Choosing operators to bound an ionization energy: 4 electrons in 5 orbitals of methylborane with its B–H7 bond stretched to 2.95 Å

Methylborane (CH₅B, SMILES CB), with its B–H7 bond stretched from 1.17 to 2.95 Å. Bond lengths in Å: C–B 1.56. We keep 4 electrons in 5 atom-centred combinations of RHF/6-31G orbitals, and freeze the other 12. They are 1 = sp(C→B), 2 = sp(B→C), 3 = sp(B→H7), 4 = s(H7), 5 = p(B).

Let a_p and b_p remove an up and a down electron from orbital p, and E_pq = a_p†a_q + b_p†b_q. Then H = Σ h_pq E_pq + ½ Σ (pq|rs) (E_pq E_rs − δ_qr E_ps) is defined by these rounded integrals, with h_pq = h_qp and (pq|rs) = (qp|rs) = (rs|pq). Any others are set to zero. That can drop small repulsion integrals, apart from their mean field, which we add to h. With that and the rounding, this H is only a model of the active space. Energies are in millihartree.
h11 = −1389, h22 = −1328, h33 = −1244, h44 = −1000, h55 = −1193, h12 = −455, h13 = 31, h14 = 1, h15 = 5, h23 = −90, h24 = 7, h25 = −5, h34 = −22
(11|11) = 800, (11|22) = 464, (11|33) = 313, (11|44) = 148, (11|55) = 342, (22|22) = 645, (22|33) = 461, (22|44) = 179, (22|55) = 486, (33|33) = 506, (33|44) = 228, (33|55) = 426, (44|44) = 589, (44|55) = 180, (55|55) = 480
(12|12) = 14, (13|13) = 4, (15|15) = 2, (23|23) = 48, (25|25) = 59, (34|34) = 6, (35|35) = 34
(11|12) = 8, (11|13) = −30, (11|14) = −4, (11|25) = −2, (11|34) = −16, (22|12) = 33, (22|13) = −7, (22|14) = −2, (22|23) = 6, (22|34) = −25, (33|12) = 6, (33|13) = 10, (33|23) = 24, (33|24) = −4, (33|34) = −14, (44|13) = 4, (44|14) = 2, (44|23) = 10, (44|24) = −4, (44|34) = −10, (55|12) = 9, (55|13) = 4, (55|23) = 2, (55|34) = −16
(12|13) = −2, (23|24) = −6, (25|35) = 18

Let E₁ be the lowest energy of this finite-basis H for 4 electrons with total spin 0 (sector 1), and E₂ that for 3 electrons with total spin 1/2 (sector 2), in the same orbitals. To bound E₂ − E₁ we need both energies from both sides. ⟨H⟩ is linear in the moments γ_pq = ⟨E_pq⟩ and Γ(pq|rs) = ⟨E_pq E_rs⟩ − δ_qr γ_ps, the spin-free one- and two-electron reduced density matrices (RDMs). As H is real, we can take the state to be real, with γ_pq = γ_qp and Γ(pq|rs) = Γ(rs|pq) = Γ(qp|sr). Minimizing ⟨H⟩ over all values of the moments that meet a chosen set of necessary conditions is a semidefinite program, and gives a lower bound (the variational 2-RDM method, or bootstrap).

Our operators are the excitations E_pq, the triplet excitations M_pq = √6 b_p†a_q, the singlet pairs S_pq = b_q a_p + b_p a_q, the triplet pairs T_pq = √6 a_q a_p, the hole pairs S† and T†, and c_p = √2 a_p and c†. The square roots only clear fractions. Averaging a state over all directions of its spin leaves γ and Γ unchanged, so we always do so, for trial states too. Then γ and Γ determine the averages of our operators' products. Normal ordering gives
⟨E_pq†E_rs⟩ = δ_pr γ_qs + Γ(qp|rs)
⟨M_pq†M_rs⟩ = 3δ_pr γ_qs − Γ(qp|rs) − 2Γ(qs|rp)
⟨T_pq†T_rs⟩ = Γ(pr|qs) − Γ(ps|qr)

The N-representability conditions that we impose are:
- Sum rules, two for the number of electrons and one for the total spin: in sector 1, Σ γ_pp = 4, Σ_r Γ(pq|rr) = 3γ_pq and Σ_r Γ(pr|rq) = 0, and in sector 2, Σ γ_pp = 3, Σ_r Γ(pq|rr) = 2γ_pq and Σ Γ(pq|qp) = 0.
- Box bounds: 0 ≤ γ_pp ≤ 2, 0 ≤ Γ(pp|qq) ≤ 4, and any other γ is within ±1 and Γ within ±2.
- ⟨A†A⟩ ≥ 0 for each single operator A above.
- The square O†O has ⟨O†O⟩ ≥ 0 for every real combination O of the operators in a chosen basis, so that their moment matrix ⟨A†B⟩ is positive semidefinite. It has a block for each type of operator, and the constant 1 counts as type E. Complete blocks give the P (S, T), Q (S†, T†) and G (E, M) conditions.

This H is small enough to diagonalize, so we do that first. To make a trial state for each sector, we take the main kets of its exact lowest state, and optimize and round their amplitudes. Each trial state, which we don't normalize, gives an upper bound. In its kets, pq creates the singlet pair a_p†b_q† + a_q†b_p†, pp creates a_p†b_p†, and a lone p creates a_p†.
ψ₁ = 100|11 34⟩ + 100|12 34⟩ + 72|22 34⟩ + 56|12 44⟩ + 52|11 44⟩ + 45|22 44⟩ + 29|11 33⟩ + 28|12 33⟩ + 19|22 33⟩ − 13|14 22⟩ + 12|11 24⟩ − 6|14 33⟩ + 5|13 44⟩ + 4|14 55⟩ − 4|34 55⟩ + 3|14 23⟩ + 3|23 44⟩ + 2|11 23⟩ − 2|13 22⟩ − 2|24 33⟩ + 2|24 55⟩ − 2|33 44⟩ − 2|44 55⟩
Its energy is U₁ ≈ −3991.544, and its correlation energy, counted from the determinant of its most occupied natural orbitals, is 76. The orbitals hold 1.13, 0.87, 0.89, 1.10 and 0.00 electrons, each rounded separately.

ψ₂ = 200|12 4⟩ + 178|11 4⟩ + 167|22 4⟩ + 58|12 3⟩ + 55|11 3⟩ + 45|22 3⟩ + 35|13 4⟩ + 22|23 4⟩ − 10|55 4⟩ − 8|33 4⟩ − 7|33 1⟩ − 4|22 1⟩ − 4|33 2⟩ + 3|11 2⟩ + 2|55 1⟩ − 2|55 3⟩ − |44 1⟩ + |55 2⟩
Its energy is U₂ ≈ −3690.504, and its correlation energy, counted from the determinant of its most occupied natural orbitals, is 12.5. The orbitals hold 1.02, 0.95, 0.10, 0.92 and 0.00 electrons, each rounded separately. We also solve each sector with complete blocks beforehand, and use those bounds and the exact energies to decide when to stop.

Each sector's gap is its U minus its lower bound, a gain is a rise of that bound, and the window on E₂ − E₁ is the sum of the two gaps. We use one basis for both sectors. We start from 73 operators, and add 7 by a quick search in sector 1 that, after each solve, takes the candidate with the highest estimated gain per operator. That gives this basis:
Block E: all but E14, E34, E41, E42, E43, E44, E45 and E54
Block M: all but M14, M24, M34, M41, M45 and M54
Block S: all but S24 and S45
Block S†: all but S14†, S24†, S34†, S44† and S45†
Block T: all but T14, T24, T34 and T45
Block T†: all but T14†, T24†, T34† and T45†
Block c: all but c4
Block c†: all but c4†
The bounds are then −3999.06 and −3696.85.

At each step we look for single operators or groups of up to three that would rule out either sector's minimizer, and shortlist them by cheap estimates that use the trial states. We try each candidate by solving both sectors again, and keep the one that narrows the window most per operator. Those that we show or work through are picked afterwards: the winner, the best for each sector alone, and a sample that favours the better ones. We give each with the lowest eigenvalue that its block would have at each sector's minimizer. It can gain only where that is negative. Choices are made before rounding, and ties or very near ties are broken arbitrarily. Gains, losses and computed bounds follow from the rounded gaps, so a very small gain or loss shows as zero. Moments, matrix entries, weights and other diagnostics are each rounded from unrounded values, so they can disagree in the last digits, or show as zero when small. Numbers are computed in floating point unless they are called proved. Proved bounds are rounded outwards, and their differences come from the printed numbers. By the minimizer we mean the optimal moments, taken near their analytic centre if they aren't unique.

The dual solution is a certificate: it writes ⟨H⟩ as the bound plus nonnegative terms, such as weighted squares. A term's slack is its value in ψ, so the slacks add up to the gap and show where the bound, or ψ, falls short. In a tight certificate, an operator's square can therefore have a large weight only if the operator nearly annihilates ψ. A certificate's split into squares isn't unique, so squares that we quote in different places can come from different splits.

Step 1. The gaps are 7.52 and 6.35. We try 23 candidates, and show 9.
Sector 2. Terms with most slack, taking at most one from each block: the square of M32 − 0.89 M31 + 0.31 M21 + 0.31 M43 + … with weight 22 has 3.7.
The minimizer in sector 1 has Γ(34|55) = −0.55 (0.00 in ψ₁; coefficient −32 in ⟨H⟩, counting every term with this moment), γ55 = 0.03, Γ(33|55) = 0.01, Γ(35|53) = −0.01, Γ(35|54) = 0.29, Γ(44|55) = 0.03 and Γ(45|54) = 0.03. For O = M45 − 0.9 M35,
⟨O†O⟩ = [3γ55 − 2Γ(44|55) − Γ(45|54)] + 0.81[3γ55 − 2Γ(33|55) − Γ(35|53)] + 1.8[2Γ(34|55) + Γ(35|54)] = 0.00 + 0.06 − 1.46 = −1.40, against 0.01 in ψ₁.
add | eigenvalue in sector 1 | in sector 2 | gain in sector 1 | in sector 2
E42 | −0.063 | −0.015 | 0.24 | 0.30
E43 | −0.57 | −0.26 | 1.47 | 4.48
M34 | −0.27 | −0.17 | 1.10 | 3.83
M41 | −0.95 | −0.36 | 0.69 | 1.50
M45 | −0.81 | −0.14 | 1.79 | 0.16
S24 | −0.34 | −0.29 | 0.36 | 4.96
T14 | −0.22 | −0.022 | 0.66 | 0.11
T24 | −0.43 | −0.21 | 0.00 | 3.61
T14†, T24†, T34† | −0.27 | −0.18 | 0.87 | 0.00
We keep E43, which moves an electron from sp(B→H7) to s(H7).

Step 2. The gaps are 6.05 and 1.871. We try 25 candidates, and show 11.
Sector 1. Terms with most slack: the square of E22 + 0.47 E55 + 0.36 E11 − 1.63 + … with weight 345 has 1.0; the square of S23 − 0.64 S13 + 0.53 S55 + 0.13 S33 + … with weight 46 has 0.9; the square of S23† + 0.92 S13† + 0.53 S12† + 0.42 S22† + … with weight 32 has 0.8.
Sector 2. Terms with most slack: the square of M43 + 0.39 M21 − 0.32 M44 − 0.23 M22 + … with weight 32 has 0.44; the square of E22 − 0.49 E21 − 0.48 E43 − 0.67 + … with weight 57 has 0.35; the square of S12† + 0.76 S11† + 0.41 S22† + 0.07 S23† + … with weight 141 has 0.15.
The minimizer in sector 1 has Γ(24|55) = −0.11 (0.00 in ψ₁; coefficient 0 in ⟨H⟩), Γ(25|54) = 0.08 (0.00 in ψ₁; coefficient 0 in ⟨H⟩), Γ(22|55) = 0.02, Γ(25|52) = −0.02, Γ(44|55) = 0.03 and Γ(45|54) = 0.03. For O = T45 + 0.9 T25,
⟨O†O⟩ = [Γ(44|55) − Γ(45|54)] + 0.81[Γ(22|55) − Γ(25|52)] + 1.8[Γ(24|55) − Γ(25|54)] = 0.00 + 0.03 − 0.34 = −0.31, against 0.003 in ψ₁.
add | eigenvalue 1 | eigenvalue 2 | gain 1 | gain 2
E34 | −0.029 | −0.0047 | 2.56 | 0.575
E42 | −0.069 | −0.022 | 0.28 | 0.518
E45 | −0.079 | −0.0059 | 0.46 | 0.000
M14 | −0.081 | −0.059 | 0.33 | 0.709
M24 | −0.062 | −0.027 | 0.20 | 0.389
S24 | −0.14 | −0.045 | 0.38 | 0.830
S34†, S44† | −0.13 | −0.034 | 2.04 | 0.359
T14 | −0.0018 | −0.018 | 0.02 | 0.093
T24 | −0.034 | −0.069 | 0.04 | 0.925
T45 | −0.23 | −0.043 | 0.84 | 0.004
T14†, T24† | −0.056 | −0.0050 | 0.00 | 0.000
We keep E34, which moves an electron from s(H7) to sp(B→H7).

Step 3. The gaps are 3.49 and 1.296. We try 23 candidates, and show 9.
The minimizer in sector 1 has Γ(14|55) = −0.16 (0.00 in ψ₁; coefficient 0 in ⟨H⟩), γ44 = 1.10, γ55 = 0.01, Γ(14|41) = −0.65, Γ(14|42) = −0.54, Γ(24|42) = −0.43, Γ(24|55) = −0.06 and Γ(55|55) = 0.01. For O = E55 + 0.8 E14 + 0.6 E24,
⟨O†O⟩ = [γ55 + Γ(55|55)] + 0.64[γ44 + Γ(14|41)] + 0.36[γ44 + Γ(24|42)] + 1.6Γ(14|55) + 1.2Γ(24|55) + 0.96Γ(14|42) = 0.02 + 0.29 + 0.24 − 0.26 − 0.07 − 0.52 = −0.30, against 0.018 in ψ₁.
add | eigenvalue 1 | eigenvalue 2 | gain 1 | gain 2
E14 | −0.17 | −0.091 | 0.46 | 0.617
M14, M24, M41 | −0.49 | −0.12 | 0.69 | 0.850
M24 | −0.041 | −0.044 | 0.15 | 0.394
M41 | −0.25 | −0.065 | 0.20 | 0.063
S14† | −0.084 | −0.0021 | 0.21 | 0.027
S14†, S34† | −0.090 | −0.0038 | 0.41 | 0.122
T24 | −0.000036 | −0.051 | 0.00 | 0.515
T45 | −0.13 | −0.091 | 0.49 | 0.008
T24† | −0.047 | −0.0051 | 0.11 | 0.024
We keep E14, which moves an electron from s(H7) to sp(C→B). The operator E14 + E24 puts an electron into the bonding combination of sp(C→B) and sp(B→C), φ1 + φ2 (where φ_p is orbital p), which already holds 1.96 electrons. So its square averages to only 0.035 in ψ₂, against 0.45 for E14 alone. The new certificate in sector 2 has E14 in the square of E13 − 0.81 E14 − 0.61 E24 + 0.42 E23 + …, with weight 16, and its cross terms with E14 supply −26 of the coefficient −44 of γ34 in ⟨H⟩.

Step 4. The gaps are 3.03 and 0.679. We try 26 candidates, and show 8.
Sector 1. Terms with most slack: the square of S55 + 0.94 S23 − 0.71 S13 + 0.41 S22 + … with weight 27 has 0.5; the square of E33 + 0.97 E22 + 0.74 E55 − 2.55 + … with weight 40 has 0.36.
The minimizer in sector 1 has Γ(24|55) = −0.034 (0.000 in ψ₁; coefficient 0 in ⟨H⟩), Γ(25|54) = 0.019 (0.000 in ψ₁; coefficient 0 in ⟨H⟩), Γ(22|55) = 0.00, Γ(25|52) = 0.00, Γ(44|55) = 0.00 and Γ(45|54) = 0.00. For O = T45 + 0.9 T25,
⟨O†O⟩ = [Γ(44|55) − Γ(45|54)] + 0.81[Γ(22|55) − Γ(25|52)] + 1.8[Γ(24|55) − Γ(25|54)] = 0.000 + 0.000 − 0.095 = −0.095, against 0.0026 in ψ₁.
add | eigenvalue 1 | eigenvalue 2 | gain 1 | gain 2
M24 | −0.0040 | −0.017 | 0.05 | 0.114
M34 | −0.015 | −0.017 | 0.07 | 0.301
M41 | −0.059 | −0.0026 | 0.27 | 0.024
M54 | −0.00023 | −0.012 | 0.00 | 0.056
S14†, S24† | −0.036 | −0.0027 | 0.09 | 0.002
S34† | −0.023 | −0.0012 | 0.11 | 0.027
T34 | −0.035 | −0.0081 | 0.07 | 0.024
T45 | −0.079 | −0.0019 | 0.55 | 0.003
We keep T45, which takes a triplet pair from s(H7) and p(B). Since T45 takes an electron from the nearly empty p(B), it nearly annihilates ψ₁, and its square averages to only 0.0029 there. The new certificate in sector 1 has T45 in the square of T45 + 0.93 T35 + 0.33 T25 − 0.18 T15 + …, with weight 8.4.

Step 5. The gaps are 2.476 and 0.676. We try 23 candidates, and show 10.
Sector 2. Slack in each block or other part of the certificate, leaving out any that rounds to zero: E 0.34, M 0.20, S 0.08, S† 0.05, T 0.01.
Sector 2. Terms with most slack: the square of E11 + 0.59 E55 + 0.52 E33 − 1.5 + … with weight 292 has 0.14; the square of M13 + 0.78 M23 − 0.51 M12 − 0.42 M22 + … with weight 12 has 0.10.
The minimizer in sector 2 has γ34 = 0.270 (0.264 in ψ₂; coefficient −44 in ⟨H⟩) and Γ(33|34) = −0.0010 (0.0021 in ψ₂; coefficient −28 in ⟨H⟩). For A = M33, B = M34 and C = M32,
⟨A†A⟩ = 3γ33 − 3Γ(33|33) = 0.304
⟨A†B⟩ = 3γ34 − 3Γ(33|34) = 0.812, ⟨B†B⟩ = 3γ44 − 2Γ(33|44) − Γ(34|43) = 2.72
⟨A†C⟩ = 3γ23 − 3Γ(23|33) = 0.432, ⟨B†C⟩ = 3γ24 − Γ(23|34) − 2Γ(24|33) = −0.04, ⟨C†C⟩ = 3γ22 − 2Γ(22|33) − Γ(23|32) = 2.74
So O = A − 0.3B − 0.16C has ⟨O†O⟩ = −0.010, against 0.0020 in ψ₂.
add | eigenvalue 1 | eigenvalue 2 | gain 1 | gain 2
E41 | −0.025 | −0.0015 | 0.158 | 0.026
E42 | −0.015 | −0.0036 | 0.107 | 0.061
M14, M24 | −0.043 | −0.023 | 0.074 | 0.324
M34 | −0.020 | −0.017 | 0.034 | 0.299
S24 | −0.029 | −0.020 | 0.094 | 0.085
S14†, S24† | −0.0024 | −0.0019 | 0.022 | 0.003
S34† | −0.018 | −0.0011 | 0.032 | 0.026
S44† | −0.087 | −0.00044 | 0.036 | 0.004
T14 | −0.00088 | −0.0076 | 0.027 | 0.146
T24 | −0.00073 | −0.012 | 0.019 | 0.270
We keep M34, which moves an electron from s(H7) to sp(B→H7) and flips its spin. The operator M34 − 3.4 M33 takes an electron from the combination of orbitals φ4 − 3.4φ3, which holds only 0.02 electrons. So its square averages to only 0.80 in ψ₂, against 2.7 for M34 alone. The new certificate in sector 2 has M34 in the square of M33 + 0.38 M11 + 0.35 M22 − 0.29 M34 − 0.13 M32 + …, with weight 30, and its cross terms with M34 supply 6.7 of the coefficient 14 of γ24 in ⟨H⟩.

Step 6. The gaps are 2.442 and 0.377. We try 18 candidates, and show 9.
The minimizer in sector 1 has Γ(14|41) = −0.653 (−0.629 in ψ₁; coefficient 0 in ⟨H⟩) and Γ(14|14) = 0.028 (−0.001 in ψ₁; coefficient 0 in ⟨H⟩). For A = E14, B = E24, C = E32 and D = E41,
⟨A†A⟩ = γ44 + Γ(14|41) = 0.448
⟨A†B⟩ = Γ(14|42) = −0.5365, ⟨B†B⟩ = γ44 + Γ(24|42) = 0.667
⟨A†C⟩ = Γ(14|23) = 0.022, ⟨B†C⟩ = Γ(23|24) = 0.021, ⟨C†C⟩ = γ22 + Γ(23|32) = 0.446
⟨A†D⟩ = Γ(14|14) = 0.028, ⟨B†D⟩ = Γ(14|24) = 0.019, ⟨C†D⟩ = Γ(14|32) = −0.350, ⟨D†D⟩ = γ11 + Γ(14|41) = 0.475
So O = A + 0.8B − 0.4C − 0.35D has ⟨O†O⟩ = −0.013, against 0.056 in ψ₁.
add | eigenvalue 1 | eigenvalue 2 | gain 1 | gain 2
E41 | −0.021 | −0.0017 | 0.168 | 0.024
M14 | −0.012 | −0.0037 | 0.031 | 0.072
M24 | −0.010 | −0.0030 | 0.039 | 0.018
M41 | −0.018 | −0.00047 | 0.025 | 0.002
S24 | −0.029 | −0.0093 | 0.075 | 0.066
S14† | −0.00047 | −0.00010 | 0.016 | 0.003
S34† | −0.020 | −0.00054 | 0.040 | 0.007
S44† | −0.071 | −0.00010 | 0.027 | 0.001
T24 | −0.00091 | −0.0045 | 0.029 | 0.060
We keep E41, which moves an electron from sp(C→B) to s(H7).

With 6 operators added, the gaps are 2.274 and 0.353. We stop here, because little is left to gain in this way. Complete blocks would leave 1.838 and 0.161. This is what each of the earlier choices is now worth:
operators | loss in sector 1 if removed | in sector 2
E43 | 2.37 | 0.049
E34 | 2.14 | 0.251
E14 | 0.371 | 0.315
T45 | 0.436 | 0.000
M34 | 0.044 | 0.297

The sum-of-squares certificate for the conditions that we chose, rounded to rational numbers and verified in exact arithmetic, proves E₁ ≥ −3993.818. These are some of its main squares:
weight | operator | slack
547 | E22 + 0.63 E11 + 0.63 E55 − 2.16 + … | 0.21
315 | E11 − 0.51 E12 + 0.36 E21 − 1.18 + … | 0.19
128 | M22 + 0.44 M12 + 0.43 M11 + 0.31 M44 + … | 0.26
70 | S12† + 0.63 S22† + 0.51 S11† + 0.23 S23† + … | 0.24
The sum E11 + E22 counts the electrons in sp(C→B) and sp(B→C) together, and that number fluctuates much less than its parts: its variance is 0.012 in ψ₁, against 0.42 for E22 alone.

The sum-of-squares certificate for the conditions that we chose, rounded to rational numbers and verified in exact arithmetic, proves E₂ ≥ −3690.858. These are some of its main squares:
weight | operator | slack
271 | E22 + 0.42 E55 + 0.4 E33 − 1.08 + … | 0.052
217 | E11 − 0.47 E12 + 0.42 E21 − 0.96 + … | 0.092
105 | S12† + 0.67 S11† + 0.5 S22† + 0.13 S23† + … | 0.030
44 | M22 + 0.52 M12 + 0.48 M11 + 0.29 M33 + … | 0.034
The operator E11 − E12 takes an electron from the antibonding combination of sp(C→B) and sp(B→C), φ1 − φ2, which holds only 0.013 electrons. So its square averages to only 0.031 in ψ₂, against 1.5 for E11 alone.

With the trial states, we have proved −3993.818 ≤ E₁ ≤ −3991.543 and −3690.858 ≤ E₂ ≤ −3690.503, and so 300.685 ≤ E₂ − E₁ ≤ 303.315. In particular, sector 1 is the lower. This holds for this rounded H, and is not a bound for the real molecule. Our earlier diagonalization gave E₂ − E₁ ≈ 301.173.